Relaxation rate of a kinetically constrained spin chain

In equilibrium the sites of an infinite chain independently hold 0 or 1, with probabilities 1/2 and 1/2. Site i is redrawn at rate 1 in the surroundings 0·00, 0·10, 0·11, 1·00, 1·01, 1·11 (the dot is site i), and is frozen otherwise. Bound the generator's gap Δ.

All bounds are rounded outwards (lower ones down, upper ones up). The percentage width comes from the printed bounds.

Minus the generator is H = Σhᵢ, where hᵢ = g(1 − average over site i), and the rate g depends on the context, which is written with a dot for that site. A site with 11 on its right is always mobile, so that string can spread to free any site, and only constants are invariant.

On 2 free sites (in parentheses) between fixed ones, the nonzero blocks of H are
0(00,01,10,11)00 (and 1 more with this spectrum): [[2,−1,−1,0], [−1,2,0,−1], [−1,0,2,−1], [0,−1,−1,2]]/2, eigenvalues 0, 1 (×2), 2
0(00,01,10,11)01 (and 3 more with this spectrum): [[1,0,−1,0], [0,1,0,−1], [−1,0,2,−1], [0,−1,−1,2]]/2, characteristic polynomial x(x − 1)(2x² − 4x + 1), eigenvalues 0, (2 − √2)/2, 1, (2 + √2)/2
0(00,01,11)10 (and 1 more with this spectrum): [[1,−1,0], [−1,2,−1], [0,−1,1]]/2, eigenvalues 0, 1/2, 3/2

On 3 free sites, the slowest blocks of H are
0(000,001,010,011,100,110,111)01 (and 1 more with this spectrum): [[2,0,−1,0,−1,0,0], [0,1,0,−1,0,0,0], [−1,0,3,−1,0,−1,0], [0,−1,−1,3,0,0,−1], [−1,0,0,0,2,−1,0], [0,0,−1,0,−1,3,−1], [0,0,0,−1,0,−1,2]]/2, characteristic polynomial x(2x − 3)(4x² − 10x + 5)(8x³ − 32x² + 32x − 7), eigenvalues 0, 0.304, (5 − √5)/4, 1.11, 3/2, …
0(000,001,010,011,100,101,110,111)10 (and 1 more with this spectrum): [[2,−1,0,0,−1,0,0,0], [−1,2,0,−1,0,0,0,0], [0,0,1,0,0,0,−1,0], [0,−1,0,2,0,0,0,−1], [−1,0,0,0,3,−1,−1,0], [0,0,0,0,−1,2,0,−1], [0,0,−1,0,−1,0,2,0], [0,0,0,−1,0,−1,0,2]]/2, characteristic polynomial x(2x − 1)(2x − 3)(16x⁵ − 96x⁴ + 208x³ − 196x² + 75x − 8), eigenvalues 0, 0.169, 1/2, 0.621, 1.21, …

Upper bounds. A test function Σₓe^(ikx)uₓ gives Δ ≤ f/S, its Dirichlet form over its variance, per site. Below, [w] is 1 where the string w occurs and 0 elsewhere. For u = [01010] at k = π, f sums probability × rate × |change|² over one direction of each move that contributes: 0(1→0)1010 1/64 × 1/2 × 1; 010(1→0)00 1/64 × 1/2 × 1; 0101(1→0)0 1/64 × 1/2 × 1; 0101(1→0)11 1/128 × 1/2 × 1. S is the Fourier sum of the covariances at all distances. The best few distinct bounds from each length of string, with k the best multiple of π/2 or π/3 for each u:
u | mean | covariance at distance 0, 1, … | k | S | f | Δ ≤
[0] | 1/2 | 1/4 | 0 | 1/4 | 3/16 | 3/4
[00] | 1/4 | 3/16, 1/16 | 0 | 5/16 | 1/4 | 4/5
[01] | 1/4 | 3/16, −1/16 | 0 | 1/16 | 1/16 | 1
[001] | 1/8 | 7/64, −1/64, −1/64 | π/2 | 9/64 | 9/64 | 1
[010] | 1/8 | 7/64, −1/64, 1/64 | π | 11/64 | 7/64 | 7/11
[0101] | 1/16 | 15/256, −1/256, 3/256, −1/256 | π | 25/256 | 1/16 | 16/25
[01010] | 1/32 | 31/1024, −1/1024, 7/1024, −1/1024, … | π | 51/1024 | 7/256 | 28/51
[010101] | 1/64 | 63/4096, −1/4096, 15/4096, −1/4096, … | π | 105/4096 | 29/2048 | 58/105
Optimizing u on 2, 3, 7, 9 sites (2, 4, 64, 256 parameters, 0.5 s) gives Δ ≤ 3/4, 0.543, 0.300, 0.267 at k = 0, π, π, π.

Lower bounds. Let εₘ be the least nonzero level of m consecutive terms with the worst fixed boundary. Terms more than 2 apart commute, so their products are ≥ 0, and ‖h‖ ≤ 1. Squaring the block and adding its translates, as Knabe did, then gives Δ ≥ (mεₘ − 2²)/(m − 2), which no length below makes positive. More flexibly, a semidefinite program makes Σᵢⱼhᵢhⱼ/(m − |i − j|) − γΣhᵢ/m + Y⊗1 − 1⊗Y ≥ 0 on the block, where Y acts on the excited states of m − 1 terms, within each class of strings that they connect. Over all translates Y cancels and only distant products are missing, so H² ≥ γH and Δ ≥ γ.
m | largest matrix | εₘ ≥ | that boundary | unknowns in Y | γ | seconds
3 | 8 | 0.1688 | 0…10 | 42 | fails (≈ −0.16) | 0.03
4 | 16 | 0.1199 | 0…01 | 210 | 0.0303 | 0.08
5 | 32 | 0.0945 | 0…10 | 930 | 0.0355 | 0.5
6 | 64 | 0.0795 | 0…01 | 3906 | 0.0358 | 14
7 | 128 | 0.0698 | 0…10 | – | not run | 0.07
8 | 256 | 0.0631 | 0…01 | – | not run | 0.3

What mattered at m = 5. Each version of that inequality is limited by a worst block state (uncertified), whose products at distance 0, 1, … add up to about the best γ, in units of its energy. With Y = 0 it has 9, 10, 29, 15, 37% of its energy on successive terms (averaged over degenerate states), whereas Y forces equal shares.
version | % of its energy in the leading contexts | products by distance | γ
Y = 0 | 0·00: 36, 1·11: 36, 0·11: 11, 1·00: 11, the rest: 6 | 1.000, −0.261, −0.916, 0.039, 0.022 | none
no products beyond distance 2 | 0·00: 29, 1·11: 29, 0·11: 12, 1·00: 12, the rest: 18 | 1.000, −0.175, −0.825 | none
full | 0·10: 43, 1·01: 43, 0·00: 5, 1·11: 5, the rest: 4 | 1.0000, −1.0400, 0.0728, 0.0024, 0.0004 | 0.0355

So 0.0358 ≤ Δ ≤ 0.267, a width of 87% of the upper bound.